Matching powers in a factorization for a sextic double well

(a) A particle on the line has H = −d²/dx² + V with V = x⁶/4 + x³/2 − x² (ħ²/2m = 1). E₀ is its lowest energy. Choose the factorization so as to cancel as much of V as possible. Does it give E₀ exactly?
(b) As in (a), with V = x⁶/4 + x³ − x².
(c) As in (a), with V = x⁶/4 + 2x³ − x².

Bounds are rounded outwards (lower ones down, upper ones up). Gaps and percentages come from the rounded numbers as printed.

(a) For real W(x), integrating ‖ψ′ + Wψ‖² by parts gives H = A†A + U, with A = d/dx + W and U = V + W′ − W². As A†A ≥ 0, E₀ ≥ inf U, and a number lies under U if the difference can be written with no negative term. Take W = ax³ + bx² + kx + s, and cancel the coefficients in U of
  x⁶: 1/4 − a² = 0, take a = 1/2
  x⁵: −2ab = −b = 0, so b = 0
  x⁴: −2ak − b² = −k = 0, so k = 0
  x³: −2as − 2bk + 1/2 = 1/2 − s = 0, so s = 1/2

With W = x³/2 + 1/2,
  W′ = 3x²/2 and W² = x⁶/4 + x³/2 + 1/4
  U = x²/2 − 1/4
  U + 1/4 = x²/2 ≥ 0
so E₀ ≥ −1/4 = −0.25, though not with equality, as U isn't constant.

It pays to cancel less. For W = 7x³/15 + 17/120,
  W′ = 7x²/5 and W² = 49x⁶/225 + 119x³/900 + 289/14400
  U = 29x⁶/900 + 331x³/900 + 2x²/5 − 289/14400
  U + 1/40 = 29x⁶/900 + 331x³/900 + 2x²/5 + 71/14400 = x²(x + 3/2)²[(29/900)(x − 3/2)² + 1253/27000] + (1331/13500)x²(x + 51/44)² + 71/14400 ≥ 0
so E₀ ≥ −1/40 > −0.03.

Upper bound. The mean energy of any trial state is at least E₀. Take ψ = φ = e^(−3(x + 1/2)²/4), so that ψ′/φ = −3x/2 − 3/4. Averaging over the normalized φ², x is Gaussian with mean −1/2 and variance 1/3, so ⟨x⟩ = −1/2, ⟨x²⟩ = 7/12, ⟨x³⟩ = −5/8 and ⟨x⁶⟩ = 1229/576. Then
  kinetic = ⟨9x²/4 + 9x/4 + 9/16⟩ = 21/16 − 9/8 + 9/16 = 3/4
  potential = ⟨x⁶/4 + x³/2 − x²⟩ = 1229/2304 − 5/16 − 7/12 = −835/2304
and E₀ ≤ 3/4 − 835/2304 = 893/2304 < 0.39.

So −0.03 ≤ E₀ ≤ 0.39, a gap of 24% of the zero-point energy (1.74). Numerically (uncertified) E₀ ≈ 0.156. On the same scale the lower bounds −0.25 and −0.03 miss it by 23% and 11%, and the upper by 13%.

(b) Take W = ax³ + bx² + kx + s, and cancel the coefficients in U of
  x⁶: 1/4 − a² = 0, take a = 1/2
  x⁵: −2ab = −b = 0, so b = 0
  x⁴: −2ak − b² = −k = 0, so k = 0
  x³: −2as − 2bk + 1 = 1 − s = 0, so s = 1

With W = x³/2 + 1,
  W′ = 3x²/2 and W² = x⁶/4 + x³ + 1
  U = x²/2 − 1
  U + 1 = x²/2 ≥ 0
so E₀ ≥ −1, though not with equality, as U isn't constant.

It pays to cancel less. For W = 19x³/40 + 27/40,
  W′ = 57x²/40 and W² = 361x⁶/1600 + 513x³/800 + 729/1600
  U = 39x⁶/1600 + 287x³/800 + 17x²/40 − 729/1600
  U + 23/50 = 39x⁶/1600 + 287x³/800 + 17x²/40 + 7/1600 = x²(x + 3/2)²[(39/1600)(x − 3/2)² + 251/3200] + (1/32)x²(x + 79/40)² + 33x²/10240 + 7/1600 ≥ 0
so E₀ ≥ −23/50 = −0.46.

Upper bound. Take ψ = φ = e^(−(x + 1)²), so that ψ′/φ = −2x − 2. Averaging over the normalized φ², x is Gaussian with mean −1 and variance 1/4, so ⟨x⟩ = −1, ⟨x²⟩ = 5/4, ⟨x³⟩ = −7/4 and ⟨x⁶⟩ = 499/64. Then
  kinetic = ⟨4x² + 8x + 4⟩ = 5 − 8 + 4 = 1
  potential = ⟨x⁶/4 + x³ − x²⟩ = 499/256 − 7/4 − 5/4 = −269/256
and E₀ ≤ 1 − 269/256 = −13/256 < −0.05.

So −0.46 ≤ E₀ ≤ −0.05, a gap of 17% of the zero-point energy (2.47). Numerically (uncertified) E₀ ≈ −0.364. On the same scale the lower bounds −1.00 and −0.46 miss it by 26% and 3.9%, and the upper by 13%.

(c) Take W = ax³ + bx² + kx + s, and cancel the coefficients in U of
  x⁶: 1/4 − a² = 0, take a = 1/2
  x⁵: −2ab = −b = 0, so b = 0
  x⁴: −2ak − b² = −k = 0, so k = 0
  x³: −2as − 2bk + 2 = 2 − s = 0, so s = 2

With W = x³/2 + 2,
  W′ = 3x²/2 and W² = x⁶/4 + 2x³ + 4
  U = x²/2 − 4
  U + 4 = x²/2 ≥ 0
so E₀ ≥ −4, though not with equality, as U isn't constant.

It pays to cancel less. For W = 49x³/100 + 43/25,
  W′ = 147x²/100 and W² = 2401x⁶/10000 + 2107x³/1250 + 1849/625
  U = 99x⁶/10000 + 393x³/1250 + 47x²/100 − 1849/625
  U + 371/125 = (x + 2)²[(99/10000)x²(x − 2)² + (3/5000)(x − 2)² + 393x²/5000] + x²/500 ≥ 0
so E₀ ≥ −371/125 > −2.97.

Upper bound. Take ψ = φ = e^(−2(x + 3/2)²), so that ψ′/φ = −4x − 6. Averaging over the normalized φ², x is Gaussian with mean −3/2 and variance 1/8, so ⟨x⟩ = −3/2, ⟨x²⟩ = 19/8, ⟨x³⟩ = −63/16 and ⟨x⁶⟩ = 11517/512. Then
  kinetic = ⟨16x² + 48x + 36⟩ = 38 − 72 + 36 = 2
  potential = ⟨x⁶/4 + 2x³ − x²⟩ = 11517/2048 − 63/8 − 19/8 = −9475/2048
and E₀ ≤ 2 − 9475/2048 = −5379/2048 < −2.62.

So −2.97 ≤ E₀ ≤ −2.62, a gap of 9.1% of the zero-point energy (3.83). Numerically (uncertified) E₀ ≈ −2.859. On the same scale the lower bounds −4.00 and −2.97 miss it by 30% and 2.9%, and the upper by 6.2%.